BC₆⁴⁰⁺ as a centred octahedron: a two-sided bound from Temple's inequality, with the next level bounded by Sturmians

An electron moves around these fixed nuclei, with positions (x, y, z) in bohr:
  1: charge 5 at (0, 0, 0)
  2: charge 6 at (0.32, 0, 0)
  3: charge 6 at (0, 0.32, 0)
  4: charge 6 at (−0.32, 0, 0)
  5: charge 6 at (0, −0.32, 0)
  6: charge 6 at (0, 0, 0.32)
  7: charge 6 at (0, 0, −0.32)
E is the ground-state energy. In atomic units, without the constant repulsion between the nuclei, H = −∇²/2 + V, where V is the sum over the nuclei of −(charge)/(distance from the nucleus). Write Δ for ∇².
A variational calculation with many Gaussians gives E ≈ −121.642 (computed). It guides the search, but the proof does not rely on it. The task is to bound E from both sides, without a basis set. Proved bounds are rounded outwards at each step, and the window comes from the printed bounds.

Let E₁ be the next level among states that are even in x, y and z, as the lowest one is. On these states (H − E)(H − E₁) ≥ 0, as no level lies between. For a trial state with mean ⟨H⟩ < E₁ and variance σ² = ⟨H²⟩ − ⟨H⟩², that gives
  ⟨H⟩ − σ²/(E₁ − ⟨H⟩) ≤ E ≤ ⟨H⟩ (Temple's inequality).
E₁ may be replaced by a proved lower bound that is still above ⟨H⟩, but not by a variational estimate, which is too high. So first bound E₁ from below.

Let T = (k² − ∇²)/2. By the Birman–Schwinger principle, H has as many levels below −k²/2 as −kT⁻¹V has eigenvalues above k. For one nucleus of charge Z, that operator's eigenvalues are Z/n, and its eigenfunctions are the Sturmians of shell n, which are hydrogen-like orbitals that all have the exponent k. Keep the shells n ≤ N on each nucleus, and raise its other eigenvalues to Z/(N + 1). In the inner product ⟨f|T|g⟩, that gives
  −kT⁻¹V ≤ C + F,
where the number C is the sum of Z/(N + 1) over the nuclei, and F is the sum of Z(1/n − 1/(N + 1)) times the projection on each shell that is kept. F has finite rank, so its eigenvalues are those of a small matrix of the Sturmians' overlaps. These are polynomials times exponentials, such as (1 + kR) exp(−kR) for two 1s Sturmians a distance R apart. If C plus F's second largest eigenvalue on these states is at most k, then E₁ ≥ −k²/2. Each step tries one more shell on each group of nuclei, up to N = 3, and keeps the best if it gains enough. Here are the smallest such k, rounded up, as shells are added, where N is listed for the groups of nuclei {1} and {2, 3, 4, 5, 6, 7}:
  N | size of the matrix | C | k | F's two largest eigenvalues | −k²/2, rounded down
  1, 1 | 4 | 20.500 | 23.5 | 3.005, 2.998 | −276.2
  2, 1 | 5 | 19.667 | 22.7 | 3.339, 3.003 | −257.7
  1, 2 | 10 | 14.500 | 18.5 | 4.056, 3.984 | −171.2 (kept)
  2, 2 | 11 | 13.667 | 17.7 | 4.175, 3.978 | −156.7
  1, 3 | 22 | 11.500 | 16 | 5.015, 4.476 | −128.0 (kept)
  2, 3 | 23 | 10.667 | 15.2 | 5.774, 4.471 | −115.6 (kept)
  3, 3 | 26 | 10.250 | 14.9 | 6.296, 4.561 | −111.1 (kept)
At k = 14.9, the condition was verified in interval arithmetic, which proves E₁ ≥ −111.1.

Terms that are alike share a coefficient, and are written as sums:
  Σ is over all the nuclei
  Σ_A is over nucleus 1
  Σ_B is over nuclei 2, 3, 4, 5, 6 and 7
  Σ_K is over the pairs (1, 2), (1, 3), (1, 4), (1, 5), (1, 6) and (1, 7), 0.32 apart
  Σ_L is over the pairs (2, 3), (2, 5), (2, 6), (2, 7), (3, 4), (3, 6), (3, 7), (4, 5), (4, 6), (4, 7), (5, 6) and (5, 7), 0.45 apart
  Σ_T is over the triples (1, 2, 3), (1, 2, 5), (1, 2, 6), (1, 2, 7), (1, 3, 4), (1, 3, 6), (1, 3, 7), (1, 4, 5), (1, 4, 6), (1, 4, 7), (1, 5, 6) and (1, 5, 7)
  Σ_U is over the triples (2, 3, 6), (2, 3, 7), (2, 5, 6), (2, 5, 7), (3, 4, 6), (3, 4, 7), (4, 5, 6) and (4, 5, 7)
Inside a sum, a, b and d are the electron's distances from the first, second and third nucleus. So |∇a| = 1 and Δa = 2/a, and c = ∇a·∇b is the cosine of the angle between the directions to the two nuclei. Also r² = x² + y² + z².

Now take ψ = P, with P a combination of Slater-like functions, so that Hψ = VP − ΔP/2. The variance is the mean square of Hψ/ψ − ⟨H⟩, the deviation of the local energy. The tables of regions show where that is large, but do not steer the search. Each round scans a fixed list of functions, with exponents and constants sized from the variational calculation, skipping any that are nearly combinations of those in use. Of the candidates that do not raise ⟨H⟩ too far, it keeps the one that gives the least σ². The others shown are sampled afterwards, favouring a low σ² or ⟨H⟩ but leaving out near-ties with the one kept. These rounds are only computed, and the last state is then treated rigorously.

Using the computed E, draw an exponent at random near 0.9√(−2E), and round it. Start with equal orbitals on all the nuclei, P = Σ(exp(−14a)).
Then ⟨H⟩ ≈ −91.8 and σ² ≈ 10000. As ⟨H⟩ is above −111.1, this gives no lower bound yet.

Round 1. The variance comes from these regions:
  region | probability | share of σ² | mean deviation there
  within 0.1 of nucleus 1 | 8% | 13% | 25
  within 0.1 of nucleus 2, 3, 4, 5, 6 or 7 | 37% | 73% | 70
  in between | 54% | 14% | −47
  over 0.3 from every nucleus | 1% | under 0.5% | −45
Some of the candidates have these Laplacians:
  f = Σ_A(a exp(−20a)), Δf = Σ_A((2/a − 80 + 400a) exp(−20a)).
  f = Σ_K(exp(−14b)/(0.5 + a)), Δf = Σ_K((−28/(b(0.5 + a)) + 196/(0.5 + a) − 2/(a(0.5 + a)²) + 28c/(0.5 + a)² + 2/(0.5 + a)³) exp(−14b)).
  f = Σ_K(exp(−7a − 7b)), Δf = Σ_K((−14/a − 14/b + 98 + 98c) exp(−7a − 7b)).
  f = Σ_B(exp(−14a)), Δf = Σ_B((196 − 28/a) exp(−14a)).
  f = Σ_K((a + b) exp(−7a − 7b)), Δf = Σ_K((2/a + 2/b − 56 − 14a/b − 14b/a + 98a + 98b − 28c + 98ac + 98bc) exp(−7a − 7b)).
With the coefficients that minimize σ² for each of the 80 candidates, the results include:
  function | its coefficient | ⟨H⟩ | σ²
  Σ_A(a exp(−20a)) | 21 | −102.884 | 7110
  Σ_K(exp(−14b)/(0.5 + a)) | no gain (meaning under about 1%)
  Σ_K(exp(−7a − 7b)) | −56 | −120.217 | 213
  Σ_B(exp(−14a)) | −0.33 | −95.638 | 10300
  Σ_T(exp(−4.7a − 4.7b − 4.7d)) | 26 | −121.402 | 16.4
  Σ_K((a + b) exp(−7a − 7b)) | 44 | −121.553 | 9.76
Keep Σ_K((a + b) exp(−7a − 7b)). Rounded, P = Σ(exp(−14a)) + 44 Σ_K((a + b) exp(−7a − 7b)).
Then ⟨H⟩ ≈ −121.55 and σ² ≈ 9.8. Temple's correction is about 9.8/10 ≈ 0.98.

Round 2. The variance comes from these regions:
  region | probability | share of σ² | mean deviation there
  within 0.1 of nucleus 1 | 12% | 2% | −0.3
  within 0.1 of nucleus 2, 3, 4, 5, 6 or 7 | 7% | 40% | −3
  in between | 80% | 53% | 0.2
  over 0.3 from every nucleus | 1% | 5% | 6
Some of the candidates have these Laplacians:
  f = exp(−20√(0.03 + r²)), Δf = (400r²/(0.03 + r²) + 20r²/((0.03 + r²)√(0.03 + r²)) − 60/√(0.03 + r²)) exp(−20√(0.03 + r²)).
  f = Σ_K(a² exp(−14b)), Δf = Σ_K((6 − 28a²/b + 196a² − 56ac) exp(−14b)).
With the coefficients that minimize σ² for each of the 79 candidates, the results include:
  function | its coefficient | ⟨H⟩ | σ²
  exp(−20√(0.03 + r²)) | no gain
  Σ_K(a² exp(−14b)) | −3.2 | −121.605 | 4.92
  Σ_K(exp(−14b)/(0.5 + a)) | no gain
  Σ_T(exp(−4.7a − 4.7b − 4.7d)) | 8.8 | −121.631 | 1.40
Keep Σ_T(exp(−4.7a − 4.7b − 4.7d)). Rounded, P = Σ(exp(−14a)) + 30 Σ_K((a + b) exp(−7a − 7b)) + 9 Σ_T(exp(−4.7a − 4.7b − 4.7d)).
Then ⟨H⟩ ≈ −121.63 and σ² ≈ 1.4. Temple's correction is about 1.4/11 ≈ 0.13.

Round 3. The variance comes from these regions:
  region | probability | share of σ² | mean deviation there
  within 0.1 of nucleus 1 | 13% | 4% | 0.6
  within 0.1 of nucleus 2, 3, 4, 5, 6 or 7 | 7% | 70% | −3.3
  in between | 79% | 23% | 0.2
  over 0.3 from every nucleus | 1% | 3% | 1.7
Some of the candidates have these Laplacians:
  f = Σ_L((a − b)² exp(−7a − 7b)), Δf = Σ_L((4(a − b)/a − 14(a − b)²/a − 4(a − b)/b − 14(a − b)²/b + 4(1 − c) + 98(1 + c)(a − b)²) exp(−7a − 7b)).
  f = Σ_B(a exp(−20a)), Δf = Σ_B((2/a − 80 + 400a) exp(−20a)).
  f = Σ_B(a² exp(−14a)), Δf = Σ_B((6 − 84a + 196a²) exp(−14a)).
  f = Σ_K((b² − a²) exp(−40b)), Δf = Σ_K((80a²/b − 240b − 1600a² + 160ac + 1600b²) exp(−40b)).
With the coefficients that minimize σ² for each of the 78 candidates, the results include:
  function | its coefficient | ⟨H⟩ | σ²
  Σ_L((a − b)² exp(−7a − 7b)) | 10 | −121.6393 | 0.717
  Σ_B(a exp(−20a)) | 1.8 | −121.6374 | 0.652
  Σ_B(a² exp(−14a)) | −7.0 | −121.6302 | 1.24
  Σ_B(exp(−14a)) | 0.086 | −121.6322 | 1.36
  Σ_K((b² − a²) exp(−40b)) | 0.56 | −121.6349 | 0.875
  Σ_U(exp(−4.7a − 4.7b − 4.7d)) | 1.8 | −121.6361 | 1.14
Keep Σ_B(a exp(−20a)). Rounded, P = Σ(exp(−14a)) + 26 Σ_K((a + b) exp(−7a − 7b)) + 8.4 Σ_T(exp(−4.7a − 4.7b − 4.7d)) + 2 Σ_B(a exp(−20a)).
Then ⟨H⟩ ≈ −121.638 and σ² ≈ 0.66. Temple's correction is about 0.66/11 ≈ 0.060.

Round 4. The variance comes from these regions:
  region | probability | share of σ² | mean deviation there
  within 0.1 of nucleus 1 | 13% | 32% | 0.8
  within 0.1 of nucleus 2, 3, 4, 5, 6 or 7 | 7% | 39% | −0.9
  in between | 79% | 25% | −0.06
  over 0.3 from every nucleus | 1% | 4% | 1.1
Some of the candidates have these Laplacians:
  f = Σ_L(exp(−7a − 7b)/(a + b)), Δf = Σ_L((−14/(a(a + b)) − 14/(b(a + b)) + 98(1 + c)/(a + b) − 2/(a(a + b)²) − 2/(b(a + b)²) + 28(1 + c)/(a + b)² + 4(1 + c)/(a + b)³) exp(−7a − 7b)).
  f = Σ_K((a² − b²) exp(−40a)), Δf = Σ_K((−240a + 80b²/a + 1600a² − 1600b² + 160bc) exp(−40a)).
  f = Σ_B(a² exp(−20a)), Δf = Σ_B((6 − 120a + 400a²) exp(−20a)).
  f = Σ_L(exp(−10a − 10b)), Δf = Σ_L((−20/a − 20/b + 200 + 200c) exp(−10a − 10b)).
With the coefficients that minimize σ² for each of the 77 candidates, the results include:
  function | its coefficient | ⟨H⟩ | σ²
  Σ_L(exp(−7a − 7b)/(a + b)) | 0.42 | −121.6417 | 0.161
  Σ_K((a² − b²) exp(−40a)) | 0.082 | −121.6376 | 0.530
  Σ_B(a² exp(−20a)) | 5.1 | −121.6379 | 0.632
  Σ_L(exp(−10a − 10b)) | 3.4 | −121.6417 | 0.166
Keep Σ_L(exp(−7a − 7b)/(a + b)). Rounded, P = Σ(exp(−14a)) + 28 Σ_K((a + b) exp(−7a − 7b)) + 8.4 Σ_T(exp(−4.7a − 4.7b − 4.7d)) + 2 Σ_B(a exp(−20a)) + 0.4 Σ_L(exp(−7a − 7b)/(a + b)).
Then ⟨H⟩ ≈ −121.642 and σ² ≈ 0.16. Temple's correction is about 0.16/11 ≈ 0.015.
One more round finds a smaller σ², but it is below the search's preset floor on σ², so that state is not kept, and the search stops.

For the last state kept, integration with interval arithmetic on boxes, with separate bounds at the nuclei and far away, gives −121.6431 ≤ ⟨H⟩ ≤ −121.6404 and σ² ≤ 0.166. Temple's correction is at most 0.166/10.5 ≤ 0.0159, which proves −121.6590 ≤ E ≤ −121.6404, a window of 0.019.